Magnetization steps of spins 1/2 on a polyhedron of 7 triangles and 3 pentagons

All 10 sites have spin s = 1/2. H = Σ J Sᵢ·Sⱼ over 18 bonds:
J = 1 on the path 1–2–…–10, 1–6, 1–10, 2–9, 2–10, 3–5, 4–8, 6–10, 7–10, 8–10
Bound the lowest energy E(S) of each total spin. With M the total Sᶻ, which M are provably the ground state's in H − hM?

Bounds on E(S) are rounded outwards (lower ones down, upper ones up), and the largest ε is rounded up. Gaps, steps and percentages come from the printed numbers.

The polarized state has E(5) = 18×0.25 = 4.5. A magnon Σ uᵢS⁻ᵢ lowers this by ε if εuᵢ = Σⱼ J sⱼ(uᵢ − uⱼ). Here Σⱼ J sⱼ is 1.5 on {1,3,4,5,7,9}, 2 on {2,6,8} and 3 on {10}, which leads to ε(ε³ − (11/2)ε² + (19/2)ε − 41/8)²(ε³ − 7ε² + 14ε − 25/4) = 0. The largest ε is the top root of ε³ − 7ε² + 14ε − 25/4, just under 3.5633. Magnons are bosons whose hard cores and SᶻSᶻ repulsion (J > 0) only raise the energy, so E(5 − k) ≥ 4.5 − 3.5633k, and ε is the saturation field.

For S = 2, split H − (67/26)M into solvable pieces, whose minima add up to a lower bound. S(A) sums the spins on the sites A, and a ⊗ b → c gives the sizes of two spins and of their sum. M′ is a piece's own M:
  (11/13) S₂·S₃ − (11/13)M′ is least at 1/2 ⊗ 1/2 → 0: (11/13)×(−3/4) − (11/13)×0 = −33/52; likewise S₄·S₈ and S₅·S₆
  (1/13) S₂·S(1,3) − (3/26)M′ is least at 1/2 ⊗ 1 → 1/2: (1/13)×(−1) − (3/26)×(1/2) = −7/52; likewise S₂·S(3,9), S₆·S(1,5), S₆·S(5,7), S₈·S(4,7) and S₈·S(4,9)
  (6/13) S₂·S(1,9) − (9/13)M′ is least at 1/2 ⊗ 1 → 1/2: (6/13)×(−1) − (9/13)×(1/2) = −21/26; likewise S₆·S(1,7) and S₈·S(7,9)
  (1/13) S₁₀·S(1,7,9) − (2/13)M′ is least at 1/2 ⊗ 3/2 → 1: (1/13)×(−5/4) − (2/13)×1 = −1/4
  (1/13) S₁₀·S(2,6,8) is least at 1/2 ⊗ 3/2 → 1: (1/13)×(−5/4) = −5/52
  (3/13) S(1,2,10)² − (21/52)M′ is least at spin 1/2: (3/13)×(3/4) − (21/52)×(1/2) = −3/104; likewise S(1,6,10)², S(2,9,10)², S(6,7,10)², S(7,8,10)² and S(8,9,10)²
  (1/2) S(3,4,5)² − (3/2)M′ is least at spin 1/2: (1/2)×(3/4) − (3/2)×(1/2) = −3/8
Bonds in several pieces get their full J: 2×6/13 + 1/13 = 1 on 1–2, 1–10, 2–10; 11/13 + 2×1/13 = 1 on 2–3 (and bonds equivalent by symmetry). The pieces' fields total 2×9/13 + 2×21/52 + 2/13 + 2×3/26 = 67/26 on 1, 7, 9; 11/13 + 9/13 + 2×21/52 + 2×3/26 = 67/26 on 2, 6, 8; 3/2 + 11/13 + 2×3/26 = 67/26 on 3, 4, 5; 6×21/52 + 2/13 = 67/26 on 10. Subtract the squares' s(s+1) terms, 441/104. The sum is −3×33/52 − 6×7/52 − 3×21/26 − 1/4 − 5/52 − 6×3/104 − 3/8 − 441/104 = −267/26, so at M = S, E(S) ≥ −267/26 + (67/26)S.

A moment bound minimizes ⟨H⟩ requiring only ⟨O†O⟩ ≥ 0 for spin polynomials O of a given degree (at degree 3, scalars and vectors on connected sites), and that S² acts as S(S+1) in the moments used. From degree 2 it also uses two facts about a sector's lowest state: ⟨[H, Sᵢ·Sⱼ×Sₖ]⟩ = 0, and ⟨[O, [H, O]]⟩ ≥ 0 for O = Σ c Sᵢ·Sⱼ. At S = 2 the sizes are 12 (<0.1 s), 132 (<0.1 s) and 510 (0.4 s) moments. Certified bounds on E(S), with the pieces retuned for each S:
S | multiplets | magnons ≥ | pieces ≥ | degree 1 ≥ | degree 2 ≥ | degree 3 ≥ | trial ≤
4 | 9 | 0.936 | 0.409 | −2.766 | 0.936 | 0.936 | 0.937
3 | 35 | −2.627 | −2.500 | −4.754 | −1.417 | −1.284 | −1.254
2 | 75 | −6.190 | −5.116 | −6.189 | −3.298 | −3.215 | −3.184
1 | 90 | −9.754 | −6.000 | −6.989 | −4.387 | −4.263 | −4.209
0 | 42 | −13.317 | −6.000 | −6.962 | −4.680 | −4.568 | −4.550

Relative to the spectrum's width, about 4.5 + 4.55 = 9.05, the worst gaps to the trial energies are 96.9% for magnons (at S = 0), 21% for pieces (at S = 2), 41% for degree 1 (at S = 4), 2.0% for degree 2 (at S = 1) and 0.60% for degree 3 (at S = 1).

M = S is lowest wherever its trial energy − hS is below the lower bound − hS′ of every other spin S′. That proves these steps below saturation:
  M = 0 between h = 0 and −4.263 + 4.55 = 0.287
  M = 1 between h = −4.209 + 4.568 = 0.359 and −3.215 + 4.209 = 0.994
  M = 2 between h = −3.184 + 4.263 = 1.079 and −1.284 + 3.184 = 1.9
  M = 3 between h = −1.254 + 3.215 = 1.961 and 0.936 + 1.254 = 2.19
  M = 4 between h = 0.937 + 1.284 = 2.221 and 4.5 − 0.937 = 3.563
The widest of these, at 4/5 of the full M, spans 38% of the saturation field.